Delsarte–Yudin bounds for 38 particles on the sphere S⁴ with the flat-topped repulsion exp(−(r/1.2)⁴)

N = 38 classical particles lie on the unit sphere in ℝ⁵, and r is the chord between two. The energy E sums exp(−(r/1.2)⁴) over all 703 pairs, and E₀ is its minimum. Particles may coincide.

Bounds are rounded outwards (lower ones down, upper ones up). Gaps and the slack on the trial come from the printed bounds.

Write exp(−(r/1.2)⁴) as f(t), with t = x·y = 1 − r²/2. The zonal polynomials of S⁴ are P₁ = t, P₂ = (5t² − 1)/4, P₃ = (7t³ − 3t)/4, P₄ = (21t⁴ − 14t² + 1)/8, P₅ = (33t⁵ − 30t³ + 5t)/8, … By the addition theorem, each structure factor S_k = 1 + (1/19) Σ_pairs P_k(t) is a sum of squares. For h = Σ c_k P_k,
E = 722 c₀ − 19 h(1) + Σ_pairs (f − h) + 19 Σ_(k≥1) c_k S_k,
so E₀ ≥ 722 c₀ − 19 h(1) if h ≤ f and c₁, c₂, … ≥ 0. Numerically f = 0.265 + 0.587 P₁ + 0.390 P₂ − 0.0344 P₃ − 0.169 P₄ − 0.0681 P₅ + 0.0123 P₆ + … The negative P₃ term rules out h = f.

Linear programs find h, and interval arithmetic proves h ≤ f. The dual optimum (uncertified) gives a particle w partners at each contact point t, and its first negative S_k shows the least degree worth trying next.
degree | t (w) with w ≥ 0.01 | f(t) | lower bound | next S_k ≤ −0.002 (k ≤ 20) | seconds
1 | −0.027 (37) | 0.131 | 91.8 | S₂ = −8.2 | 0.08
2 | −1 (2.6), −0.075 (30.6), 1 (3.9) | 0.0004, 0.108, 1 | 135.87 | – | 0.04

The best of 300 descents puts the particles on 10 sites, to within r = 0.02: 8 sites holding 4 and 2 sites holding 3. Pairs of sites lie at t = −0.999 (×2), −0.998 (×3), −0.042 (×1), −0.023 (×12), −0.001 (×2), 0.001 (×12), 0.024 (×12), 0.045 (×1). Its S_k start 0.0042, 0.038, 0.12, 11, 0.086, 5.2. Its verified energy gives 135.87 ≤ E₀ ≤ 137.47. Random positions average 186.13, so the correlation energy (the amount that the upper bound saves) is 48.66. Relative to the correlation energy, the gap is 94% at degree 1 and 3.3% at 2.

A short certificate is exactly
h = 0.21449 + 0.4998 P₁ + 0.2857 P₂,
with h ≤ f proved on 11 subintervals. It has h(1) = 0.99999 against f(1) = 1, so E₀ ≥ 135.86. Its slack on the trial is 1.61. From unrounded values, the S_k supply 15.3% of that, including S₁ (2.5%) and S₂ (12.8%). The table shares out the rest, assigning the trial's pairs to the nearest local minimum of f − h.
t | P₁, P₂ | f | h | pairs | share of slack
−1 | −1, 1 | 0.00045 | 0.00039 | 72 | 2.0%
−0.075 | −0.075, −0.243 | 0.10761 | 0.10759 | 577 | 82.7%
1 | 1, 1 | 1.00000 | 0.99999 | 54 | under 0.1%

The same h gives E₀ ≥ 0.107245N² − 0.499995N for every N.
N | lower | trial's sites × occupancy | upper
36 | 120.98 | 6×4 + 4×3 | 122.52
37 | 128.31 | 7×4 + 3×3 | 129.92
38 | 135.86 | 8×4 + 2×3 | 137.47
39 | 143.61 | 9×4 + 1×3 | 145.17
40 | 151.59 | 10×4 | 153.03

Must particles come close? If all pairs have r ≥ r₀, h ≤ f is only needed there, and degree 20 gives E ≥ 135.99 for r₀ = 0.05, E ≥ 136.32 for r₀ = 0.1 and E ≥ 137.77 for r₀ = 0.2. The last exceeds the upper bound, so every ground state has a pair with r < 0.2.